Bounds at every coupling for a quadratic-plus-quartic potential in three dimensions

A particle in three dimensions has H = −∇² + V with V = −r² + gr⁴ (ħ²/2m = 1). E₀ is its lowest energy with angular momentum ℓ = 1. Enclose E₀ for every g > 0 between two values of a single function.

Bounds are rounded outwards (lower ones down, upper ones up). Percentage gaps come from the rounded numbers as printed.

Writing ψ = rYf(r), with Y a spherical harmonic, makes f a radial function in 5 dimensions, with ∇²f = f″ + 4f′/r and weight r⁴.

With s = √⟨r²⟩, the uncertainty principle puts the kinetic energy at or above 25/(4s²), and ⟨r⁴⟩ ≥ s⁴. So E₀ ≥ ε(g), the minimum of Φ(s) = gs⁴ − s² + 25/(4s²). Setting Φ′ = 0 gives
  g = 1/(2s²) + 25/(8s⁶) and ε = 75/(8s²) − s²/2
which is the global minimum, as Φ(t) − ε = (t² − s²)²[25/(4s⁴) + gt²]/t².

The state f = e^(−ar²/2) with a = 5/(2s²) saturates the first inequality, but has ⟨r⁴⟩ = 35/(4a²) = 7s⁴/5. So ε(g) ≤ E₀ ≤ ε(7g/5), and as g → ∞ the ratio of the bounds tends to (7/5)^(1/3) ≈ 1.12. At g = 1/10, 1 and 10, Φ is least near s = 2.429, 1.284 and 0.8341, and at 7/5 times those couplings near 2.149, 1.199 and 0.7866.

At three couplings, the last bounds on E₀ and their gap as a share of the kinetic energy are
g | lower | upper | numerical (uncertified) | kinetic energy (uncertified) | gap
1/10 | −1.36 | −0.27 | −0.53 | 1.37 | 80%
1 | 4.86 | 5.81 | 5.70 | 4.30 | 22%
10 | 13.12 | 14.85 | 14.69 | 10.0 | 17%